Three-index conditions on a few orbitals: the phosphaethynolate ion (PCO⁻), (8e, 6o)

The model geometry is linear, with these bond lengths in Å: C–O 1.20; C–P 1.62. H is the Coulomb Hamiltonian of 8 electrons in the 6 natural orbitals of a ¹A₁ CASSCF/cc-pVTZ solution, with 11 inner orbitals (9 a₁, 1 b₁, 1 b₂) kept full. This finite model is defined by its integrals in double precision, and its lower bounds say nothing about the continuum.

Orbitals (C2v labels; main atomic weights):
1 (b₁), 2 (b₂): π(C–O, C–P); C 2p 45%, P 3p 32%
3 (b₁), 4 (b₂): nonbonding π; O 2p 58%, P 3p 41%
5 (b₁), 6 (b₂): π*(C–O, C–P); C 2p 53%, P 3p 25%

The determinant Φ with occupations |222200⟩ lies at −453.5227 hartree. E is H's lowest singlet eigenvalue, in millihartree (mEh) from there, and −E will be called the correlation energy. On which orbitals must T1 and T2′ be imposed to mend the DQG lower bound?

Energy bounds are rounded outwards (lower ones down, upper ones up). The gaps and percentages that follow come from the printed numbers.

⟨H⟩ is linear in the one- and two-electron density matrices (the moments), so its minimum under conditions that every state obeys is a lower bound, here certified in interval arithmetic. The minimizing moments are called the optimum. With annihilators a, occupations n = a†a and their total N, ⟨B†B⟩ ≥ 0 for any linear combination B of monomials aa (D), a†a† (Q) or a†a (G). For aaa (T1) or a†aa (T2), the three-electron terms cancel in ⟨B†B + BB†⟩ ≥ 0. T2′ is ⟨B†B + CC†⟩ ≥ 0, where C is of type a†aa and B adds single annihilators to it. The moments are spin-invariant, and obey the sum rules ⟨X(N − 8)⟩ = ⟨XS_z⟩ = 0 for X = 1 or a†a.

Full CI (57 ¹A₁ functions) gives a state Ψ with the leading weights |222200⟩ 0.931, |221111⟩ 0.023, |220220⟩ 0.010, |222002⟩ 0.010, |112211⟩ 0.0090, |022220⟩ 0.0051 and occupations 1.978, 1.978, 1.951, 1.951, 0.072, 0.072. Ψ proves E ≤ −77.5536 and is numerically exact, so a lower bound's gap to that is its own slack. DQG gives E ≥ −80.84 in 0.05 s, a gap of 3.2864 mEh, or 4.2% of the correlation energy.

Restricted to k orbitals, T1 and T2′ are matrices with one row for each operator, or k(2k² − k + 1) spin-adapted rows. The DQG optimum, with (uncertified) occupations 1.975, 1.975, 1.946, 1.946, 0.079, 0.079, violates them by over 10⁻⁵ on 2 of the 15 pairs, 12 of the 20 triples and 14 of the 15 quadruples of orbitals. An eigenvalue is the least value of a condition's mean square over B with coefficients of norm 1. Each line below adds the conditions on one of the most violated sets to DQG, or on all sets of a size at once, as separate matrices.
orbitals | rows | lowest eigenvalue | E ≥ | DQG gap closed
{1,5} | 14 | −0.00005 | −80.84 | 0%
{2,6} | 14 | −0.00005 | −80.84 | 0%
{1,4,6} | 48 | −0.00088 | −80.83 | 0.3%
{2,3,5} | 48 | −0.00088 | −80.83 | 0.3%
{1,5,6} | 48 | −0.00082 | −80.82 | 0.6%
{1,2,5,6} | 116 | −0.0031 | −80.42 | 13%
{1,3,5,6} | 116 | −0.0019 | −80.71 | 4.0%
{2,4,5,6} | 116 | −0.0019 | −80.71 | 4.0%
{1,3,4,6} | 116 | −0.0018 | −80.80 | 1.2%
all pairs | 210 | – | −80.84 | 0%
all triples | 960 | – | −80.79 | 1.5%
all quadruples | 1740 | – | −80.32 | 16%

Now grow the best of those quadruples, 1, 2 [π(C–O, C–P)] and 5, 6 [π*(C–O, C–P)], by adding each time the orbital that exposes the lowest eigenvalue. The DQG optimum violates T2′ on the set. Take B₁ = a†₂↓a₆↑a₁↓ and B₂ = a†₂↓a₅↓a₂↑ (braces are anticommutators).
rounded mean of | Ψ | DQG
{B₁†, B₁} = n₁↓(1−n₂↓)n₆↑ + (1−n₁↓)n₂↓(1−n₆↑) = n₂↓ − n₁↓n₂↓ + n₁↓n₆↑ − n₂↓n₆↑ | 0.0118 | 0.0140
{B₂†, B₂} = n₂↑(1−n₂↓)n₅↓ + (1−n₂↑)n₂↓(1−n₅↓) | 0.0049 | 0.0027
{B₁†, B₂} = [(1−n₂↓) + n₂↓]a†₁↓a†₆↑a₅↓a₂↑ = a†₁↓a†₆↑a₅↓a₂↑ | −0.0064 | −0.0069
In the last column the cross term's size exceeds the Cauchy–Schwarz limit √(0.0140×0.0027) = 0.0061. For B = B₁ + 2B₂, ⟨B†B + BB†⟩ = 0.0140 + 4×0.0027 − 4×0.0069 = −0.0028, against 0.0058 in Ψ. With 116 rows on {1,2,5,6} (0.08 s), E ≥ −80.42: 13% of the DQG gap is closed.

Adding orbital 3 or 4 would expose an eigenvalue of −0.0011 or −0.0011, so 3 [nonbonding π] is next. The previous optimum violates T1 on the enlarged set. Take B₁ = a₃↓a₃↑a₁↑, B₂ = a₅↑a₁↓a₁↑, B₃ = a₅↓a₅↑a₁↑ and B₄ = a₅↑a₃↓a₃↑.
rounded mean of | Ψ | optimum
{B₁†, B₁} = n₁↑n₃↑n₃↓ + (1−n₁↑)(1−n₃↑)(1−n₃↓) = 1 − n₁↑ − n₃↑ − n₃↓ + n₁↑n₃↑ + n₁↑n₃↓ + n₃↑n₃↓ | 0.95167 | 0.95049
{B₂†, B₂} = n₁↑n₁↓n₅↑ + (1−n₁↑)(1−n₁↓)(1−n₅↑) | 0.02373 | 0.02540
{B₃†, B₃} = n₁↑n₅↑n₅↓ + (1−n₁↑)(1−n₅↑)(1−n₅↓) | 0.01209 | 0.01478
{B₄†, B₄} = n₃↑n₃↓n₅↑ + (1−n₃↑)(1−n₃↓)(1−n₅↑) | 0.01042 | 0.01121
{B₁†, B₂} = [n₁↑ + (1−n₁↑)]a†₃↑a†₃↓a₅↑a₁↓ = a†₃↑a†₃↓a₅↑a₁↓ | 0.00204 | 0.00232
{B₁†, B₃} = [n₁↑ + (1−n₁↑)]a†₃↑a†₃↓a₅↓a₅↑ = a†₃↑a†₃↓a₅↓a₅↑ | −0.09801 | −0.11286
{B₁†, B₄} = [n₃↑n₃↓ − (1−n₃↑)(1−n₃↓)]a†₁↑a₅↑ = −(1 − n₃↑ − n₃↓)a†₁↑a₅↑ | −0.00333 | −0.00480
{B₂†, B₃} = −[n₁↑n₅↑ − (1−n₁↑)(1−n₅↑)]a†₁↓a₅↓ = (1 − n₁↑ − n₅↑)a†₁↓a₅↓ | −0.00334 | −0.00350
{B₂†, B₄} = [n₅↑ + (1−n₅↑)]a†₁↑a†₁↓a₃↓a₃↑ = a†₁↑a†₁↓a₃↓a₃↑ | 0.00711 | 0.00914
{B₃†, B₄} = −[n₅↑ + (1−n₅↑)]a†₁↑a†₅↓a₃↓a₃↑ = −a†₁↑a†₅↓a₃↓a₃↑ | 0.00204 | 0.00232
For B = 2B₁ + 4B₂ + 17B₃ − 6B₄, the last column gives ⟨B†B + BB†⟩ = 4×0.95049 + 16×0.02540 + 289×0.01478 + 36×0.01121 + 16×0.00232 − 68×0.11286 + 24×0.00480 − 136×0.00350 − 48×0.00914 − 204×0.00232 = −0.02682, against 0.29169 in Ψ.
The previous optimum violates T2′ on the enlarged set. Take B₁ = a†₆↓a₆↑a₅↑, B₂ = a†₃↓a₃↑a₁↑ and B₃ = a†₃↓a₅↑a₃↑, with {B₁†, B₂} = 0.
rounded mean of | Ψ | optimum
{B₁†, B₁} = n₅↑n₆↑(1−n₆↓) + (1−n₅↑)(1−n₆↑)n₆↓ = n₆↓ + n₅↑n₆↑ − n₅↑n₆↓ − n₆↑n₆↓ | 0.01460 | 0.01182
{B₂†, B₂} = n₁↑n₃↑(1−n₃↓) + (1−n₁↑)(1−n₃↑)n₃↓ | 0.01259 | 0.01154
{B₃†, B₃} = n₃↑(1−n₃↓)n₅↑ + (1−n₃↑)n₃↓(1−n₅↑) | 0.00118 | 0.00111
{B₁†, B₃} = −[n₅↑ + (1−n₅↑)]a†₃↓a†₆↑a₆↓a₃↑ = −a†₃↓a†₆↑a₆↓a₃↑ | −0.00149 | −0.00265
{B₂†, B₃} = −[n₃↑(1−n₃↓) − (1−n₃↑)n₃↓]a†₁↑a₅↑ = −(n₃↑ − n₃↓)a†₁↑a₅↑ | −0.00336 | −0.00357
For B = B₁ + B₂ + 3B₃, the last column gives ⟨B†B + BB†⟩ = 0.01182 + 0.01154 + 9×0.00111 − 6×0.00265 − 6×0.00357 = −0.00397, against 0.00871 in Ψ. With 230 rows on {1,2,3,5,6} (0.2 s), E ≥ −80.13: 22% of the DQG gap is closed.

Orbital 4 [nonbonding π] comes last. The previous optimum violates T1 on the enlarged set. Take B₁ = a₄↑a₂↓a₂↑, B₂ = a₆↑a₄↓a₂↑ and B₃ = a₆↓a₆↑a₄↑.
rounded mean of | Ψ | optimum
{B₁†, B₁} = n₂↑n₂↓n₄↑ + (1−n₂↑)(1−n₂↓)(1−n₄↑) = 1 − n₂↑ − n₂↓ − n₄↑ + n₂↑n₂↓ + n₂↑n₄↑ + n₂↓n₄↑ | 0.95933 | 0.95771
{B₂†, B₂} = n₂↑n₄↓n₆↑ + (1−n₂↑)(1−n₄↓)(1−n₆↑) | 0.01365 | 0.01253
{B₃†, B₃} = n₄↑n₆↑n₆↓ + (1−n₄↑)(1−n₆↑)(1−n₆↓) | 0.00644 | 0.00667
{B₁†, B₂} = [n₂↑ + (1−n₂↑)]a†₂↓a†₄↑a₆↑a₄↓ = a†₂↓a†₄↑a₆↑a₄↓ | −0.00336 | −0.00348
{B₁†, B₃} = [n₄↑ + (1−n₄↑)]a†₂↑a†₂↓a₆↓a₆↑ = a†₂↑a†₂↓a₆↓a₆↑ | −0.06999 | −0.07699
{B₂†, B₃} = −[n₆↑ + (1−n₆↑)]a†₂↑a†₄↓a₆↓a₄↑ = −a†₂↑a†₄↓a₆↓a₄↑ | 0.00336 | 0.00348
For B = B₁ − 3B₂ + 11B₃, the last column gives ⟨B†B + BB†⟩ = 0.95771 + 9×0.01253 + 121×0.00667 + 6×0.00348 − 22×0.07699 − 66×0.00348 = −0.02503, against 0.12004 in Ψ.
The previous optimum violates T2′ on the enlarged set. Take B₁ = a†₅↓a₆↑a₂↑, B₂ = a†₆↓a₆↑a₅↑ and B₃ = a†₃↓a₆↑a₄↑.
rounded mean of | Ψ | optimum
{B₁†, B₁} = n₂↑(1−n₅↓)n₆↑ + (1−n₂↑)n₅↓(1−n₆↑) = n₅↓ − n₂↑n₅↓ + n₂↑n₆↑ − n₅↓n₆↑ | 0.0160 | 0.0168
{B₂†, B₂} = n₅↑n₆↑(1−n₆↓) + (1−n₅↑)(1−n₆↑)n₆↓ | 0.0146 | 0.0127
{B₃†, B₃} = (1−n₃↓)n₄↑n₆↑ + n₃↓(1−n₄↑)(1−n₆↑) | 0.0010 | 0.0012
{B₁†, B₂} = −[n₆↑ + (1−n₆↑)]a†₂↑a†₆↓a₅↓a₅↑ = −a†₂↑a†₆↓a₅↓a₅↑ | 0.0000 | −0.0002
{B₁†, B₃} = −[n₆↑ + (1−n₆↑)]a†₂↑a†₃↓a₅↓a₄↑ = −a†₂↑a†₃↓a₅↓a₄↑ | 0.0035 | 0.0044
{B₂†, B₃} = [n₆↑ + (1−n₆↑)]a†₃↓a†₅↑a₆↓a₄↑ = a†₃↓a†₅↑a₆↓a₄↑ | 0.0011 | 0.0029
For B = B₁ + B₂ − 4B₃, the last column gives ⟨B†B + BB†⟩ = 0.0168 + 0.0127 + 16×0.0012 − 2×0.0002 − 8×0.0044 − 8×0.0029 = −0.0101, against 0.0098 in Ψ. With 402 rows on {1,2,3,4,5,6} (0.5 s), E ≥ −77.7484: 94% of the DQG gap is closed, and 0.1948 mEh (0.25% of the correlation energy) is left.

Leaving one orbital out loses part of the full gain, from DQG to T1 and T2′ on all orbitals:
orbital | occupation in Ψ | E ≥ | share of the full gain lost
1 [π(C–O, C–P)] | 1.978 | −80.42 | 86%
2 [π(C–O, C–P)] | 1.978 | −80.42 | 86%
3 [nonbonding π] | 1.951 | −80.13 | 77%
4 [nonbonding π] | 1.951 | −80.13 | 77%
5 [π*(C–O, C–P)] | 0.072 | −80.55 | 91%
6 [π*(C–O, C–P)] | 0.072 | −80.55 | 91%